Lattice gas on the trellis lattice, with a hard core, V₂, V₂′, V₃ and V₅

The infinite trellis lattice has sites (0,0), (0,1), repeated with periods (2,0) and (1,2), with metric R² = x² + 3y². Each site has an occupation n = 0 or 1, and H = Σ V nᵢnⱼ, counting each pair once, with couplings labelled by symmetry class. No two particles may form a pair of class 1.

class | R² | example | pairs per site
1 | 3 | (0,0) to (0,1) | 1/2
2 | 4 | (1,−1) to (0,0) | 1
2′ | 4 | (0,0) to (2,0) | 1
3 | 7 | (0,0) to (2,1) | 1
5 | 13 | (0,0) to (1,2) | 2

Bound the least energy per site E₀ at each density θ from 0 to close packing, for (V₂, V₂′, V₃, V₅) = (10, 11, 8, 5), (10, 4, 3, 5), (3, 3, 2, 1) and (5, 5, 3, 1).

With spatial averages θ = ⟨n⟩ and P = ⟨nᵢnⱼ⟩, the energy per site is E = V₂P₂ + V₂′P₂′ + V₃P₃ + 2V₅P₅. An inequality that holds in every state of a small cluster can be averaged over all the cluster's symmetry images. That makes it a linear constraint on these moments in any configuration, periodic or not. Below, a, b, c, … are the values on a cluster's sites, in order, and brackets give the classes of their pairs. Coexisting domains of two structures attain the chord between their points (θ, E). Kanamori's method proves a chord to be E₀ by writing E minus the chord as a sum of nonnegative terms.

For (10, 11, 8, 5), E = 10P₂ + 11P₂′ + 8P₃ + 10P₅. A search of periodic cells suggests these structures, with moments (θ, P₂, P₂′, P₃, P₅):
I: the empty lattice; (0, 0, 0, 0, 0); E = 0
II: particles only where 4x + y ≡ 0, 7 mod 10 (10-site cell); (1/5, 0, 0, 0, 0); E = 0
III: particles only where 2x − 3y ≡ 0, 9 mod 16 (8-site cell); (1/4, 0, 0, 1/8, 0); E = 1
IV: particles only where 2x − y ≡ 0, 1 mod 6 (6-site cell); (1/3, 0, 0, 1/6, 1/6); E = 3
V: particles only where 4x + y ≡ 0, 2, 7, 9 mod 10 (10-site cell); (2/5, 1/10, 1/5, 1/10, 1/10); E = 5
VI: particles only where 2x − y ≡ 0, 3 mod 8 (4-site cell); (1/2, 1/4, 0, 1/2, 1/4); E = 9

Chord I–II is exact, as E = 10P₂ + 11P₂′ + 8P₃ + 10P₅ ≥ 0.
On the 5-site cluster a (0,0), b (2,0), c (0,1), d (2,1), e (1,2) [ac, bd excluded; ce, de in class 2; ab, cd in 2′; ad, bc in 3; ae, be in 5], the integer N = a+b+c+d+e has ⟨N⟩ = 5θ and ⟨N²⟩ = 5θ + 4P₂ + 4P₂′ + 4P₃ + 4P₅, so (N−1)(N−2) ≥ 0 gives L₁ = 1 − 5θ + 2P₂ + 2P₂′ + 2P₃ + 2P₅ ≥ 0.
Chord II–III is exact, as E − (20θ − 4) = 4L₁ + 2P₂ + 3P₂′ + 2P₅ ≥ 0.
On the 4-site cluster a (0,0), b (0,1), c (−1,2), d (1,2) [ab excluded; bc, bd in 2; cd in 2′; ac, ad in 5], N = a+b+c+d has ⟨N⟩ = 4θ and ⟨N²⟩ = 4θ + 4P₂ + 2P₂′ + 4P₅, so (N−1)(N−2) ≥ 0 gives L₂ = 1 − 4θ + 2P₂ + P₂′ + 2P₅ ≥ 0.
Chord III–IV is exact, as E − (24θ − 5) = 4L₁ + L₂ + 2P₂′ ≥ 0.
On the rectangle a (0,0), b (2,0), c (0,1), d (2,1) [ac, bd excluded; ab, cd in 2′; ad, bc in 3], N = a+b+c+d has ⟨N⟩ = 4θ and ⟨N²⟩ = 4θ + 4P₂′ + 4P₃, so (N−1)(N−2) ≥ 0 gives L₃ = 1 − 4θ + 2P₂′ + 2P₃ ≥ 0.
Chord IV–V is exact, as E − (30θ − 7) = 2L₁ + 3L₂ + 2L₃ ≥ 0.
On (0,0), (0,1), (1,2) [ab excluded; bc in 2; ac in 5], (a+b+c−1)(a+b+c−2) ≥ 0 gives L₄ = 1 − 3θ + P₂ + P₅ ≥ 0.
Chord V–VI is exact, as E − (40θ − 11) = 3L₂ + 4L₃ + 4L₄ ≥ 0.
On (0,0), (0,1) [excluded], L₅ = ⟨(1−a)(1−b)⟩ = 1 − 2θ ≥ 0.
Also 1/2 − θ = (1/2)L₅, so VI is close-packed.

So at chemical potential μ the ground state has θ = 1/5 for 0 < μ < 20, θ = 1/4 for 20 < μ < 24, θ = 1/3 for 24 < μ < 30 and θ = 2/5 for 30 < μ < 40. A linear program at fixed θ also bounds E₀, starting from the range that the one-site moment leaves each term alone (Fréchet's inequalities). The table gives its bound at the θ of II, III, IV, V and VI as larger clusters are admitted, and the worst gap there, relative to |E| = 9 of VI.

θ | 1/5 | 1/4 | 1/3 | 2/5 | 1/2 | gap
each term alone (Fréchet) | 0 | 0 | 0 | 0 | 0 | 100%
plus L on ≤ 2 sites | 0 | 0 | 0 | 0 | 0 | 100%
plus L on ≤ 3 sites | 0 | 0 | 0 | 2 | 5 | 44%
plus L on ≤ 4 sites | 0 | 0 | 8/3 | 5 | 9 | 11%
plus L on ≤ 5 sites | 0 | 1 | 3 | 5 | 9 | 0

For (10, 4, 3, 5), E = 10P₂ + 4P₂′ + 3P₃ + 10P₅. The candidates are:
I: θ = 0, E = 0
II: θ = 1/5, E = 0
III: θ = 1/4, E = 3/8
VII: particles only where y ≡ 0 mod 3 (6-site cell); (1/3, 0, 1/3, 0, 0); E = 4/3
V: θ = 2/5, E = 31/10
VI: θ = 1/2, E = 13/2

Chord I–II is exact, as E = 10P₂ + 4P₂′ + 3P₃ + 10P₅ ≥ 0.
Chord II–III is exact, as E − ((15/2)θ − 3/2) = (3/2)L₁ + 7P₂ + P₂′ + 7P₅ ≥ 0.
Chord III–VII is exact, as E − ((23/2)θ − 5/2) = (3/2)L₁ + L₂ + 5P₂ + 5P₅ ≥ 0.
Chord VII–V is exact, as E − ((53/2)θ − 15/2) = (3/2)L₁ + L₂ + 5L₄ ≥ 0.
Chord V–VI is exact, as E − (34θ − 21/2) = L₂ + (3/2)L₃ + 8L₄ ≥ 0.
So θ = 1/5 for 0 < μ < 15/2, θ = 1/4 for 15/2 < μ < 23/2, θ = 1/3 for 23/2 < μ < 53/2 and θ = 2/5 for 53/2 < μ < 34. At θ = 1/2 the linear program's bound, with Fréchet's inequalities always kept, drops from 13/2 to 23/4 without L₃ and 9/2 without L₄. No other single L matters there.

For (3, 3, 2, 1), E = 3P₂ + 3P₂′ + 2P₃ + 2P₅. The candidates are:
I: θ = 0, E = 0
II: θ = 1/5, E = 0
IV: θ = 1/3, E = 2/3
VIII: particles only where 2x − 9y ≡ 0, 3, 4, 16, 19, 24, 27, 39 mod 40 (20-site cell); (2/5, 1/20, 1/10, 1/5, 1/5); E = 5/4
IX: particles only at (0,−3), (1,−2), (0,0), (4,0), (2,1), (−1,2), (1,3), (0,5), with periods (6,0), (3,6) (18-site cell); (4/9, 1/9, 1/9, 5/18, 2/9); E = 5/3
VI: θ = 1/2, E = 9/4

Chord I–II is exact, as E = 3P₂ + 3P₂′ + 2P₃ + 2P₅ ≥ 0.
Chord II–IV is exact, as E − (5θ − 1) = L₁ + P₂ + P₂′ ≥ 0.
On (1,−1), (0,0), (2,0) [ab, ac in 2; bc in 2′], (a+b+c−1)(a+b+c−2) ≥ 0 gives L₆ = 1 − 3θ + 2P₂ + P₂′ ≥ 0.
On a (1,−1), b (0,0), c (2,0), d (0,1) [bd excluded; ab, ac in 2; bc in 2′; cd in 3; ad in 5], N = a+b+c+d has ⟨N⟩ = 4θ and ⟨N²⟩ = 4θ + 4P₂ + 2P₂′ + 2P₃ + 2P₅, so (N−1)(N−2) ≥ 0 gives L₇ = 1 − 4θ + 2P₂ + P₂′ + P₃ + P₅ ≥ 0.
Chord IV–VIII is exact, as E − ((35/4)θ − 9/4) = (3/4)L₂ + (3/4)L₃ + (1/4)L₆ + (1/2)L₇ ≥ 0.
On a (−2,0), b (0,0), c (2,0), d (−2,1), e (0,1), f (2,1), g (−1,2), k (1,2), l (−1,3), m (1,3), add these lines, whose means follow the arrows:
  −2(a + c + l + m) − 3(b + d + f) − 6(g + k) − 7e → −36θ
  4(eg + ek) + 3(dg + fk) → 14P₂
  3gk + 2(de + ef) + ab + bc → 9P₂′
  ae + bd + bf + ce + gm + kl → 6P₃
  ag + bg + bk + ck + dl + el + em + fm → 8P₅
  ac − df → 0, in a further class 6, with R² = 16
Over 243 allowed states the least sum is −10, so L₈ = 10 − 36θ + 14P₂ + 9P₂′ + 6P₃ + 8P₅ ≥ 0.
Chord VIII–IX is exact, as E − ((75/8)θ − 5/2) = (1/2)L₂ + (5/8)L₃ + (1/8)L₆ + (1/8)L₈ ≥ 0.
Chord IX–VI is exact, as E − ((21/2)θ − 3) = (1/2)L₂ + L₃ + L₄ + (1/2)L₆ ≥ 0.
So θ = 1/5 for 0 < μ < 5, θ = 1/3 for 5 < μ < 35/4, θ = 2/5 for 35/4 < μ < 75/8 and θ = 4/9 for 75/8 < μ < 21/2. At θ = 1/2 the linear program's bound drops from 9/4 to 11/6 without L₃, 35/16 without L₄ and 13/6 without L₆. No other single L matters there.

For (5, 5, 3, 1), E = 5P₂ + 5P₂′ + 3P₃ + 2P₅. The candidates are:
I: θ = 0, E = 0
II: θ = 1/5, E = 0
X: particles only where 2x − y ≡ 3 mod 8 (4-site cell); (1/4, 0, 0, 0, 1/8); E = 1/4
IV: θ = 1/3, E = 5/6
VIII: θ = 2/5, E = 7/4
IX: θ = 4/9, E = 43/18
VI: θ = 1/2, E = 13/4

Chord I–II is exact, as E = 5P₂ + 5P₂′ + 3P₃ + 2P₅ ≥ 0.
Chord II–X is exact, as E − (5θ − 1) = L₁ + 3P₂ + 3P₂′ + P₃ ≥ 0.
Chord X–IV is exact, as E − (7θ − 3/2) = L₁ + (1/2)L₃ + 3P₂ + 2P₂′ ≥ 0.
Chord IV–VIII is exact, as E − ((55/4)θ − 15/4) = (3/4)L₂ + (5/4)L₃ + (5/4)L₆ + (1/2)L₇ ≥ 0.
Chord VIII–IX is exact, as E − ((115/8)θ − 4) = (1/2)L₂ + (9/8)L₃ + (9/8)L₆ + (1/8)L₈ ≥ 0.
Chord IX–VI is exact, as E − ((31/2)θ − 9/2) = (1/2)L₂ + (3/2)L₃ + L₄ + (3/2)L₆ ≥ 0.
So θ = 1/5 for 0 < μ < 5, θ = 1/4 for 5 < μ < 7, θ = 1/3 for 7 < μ < 55/4, θ = 2/5 for 55/4 < μ < 115/8 and θ = 4/9 for 115/8 < μ < 31/2. At θ = 1/2 the linear program's bound drops from 13/4 to 17/7 without L₃, 51/16 without L₄ and 20/7 without L₆. No other single L matters there.

The searches whose results were kept took 1 s.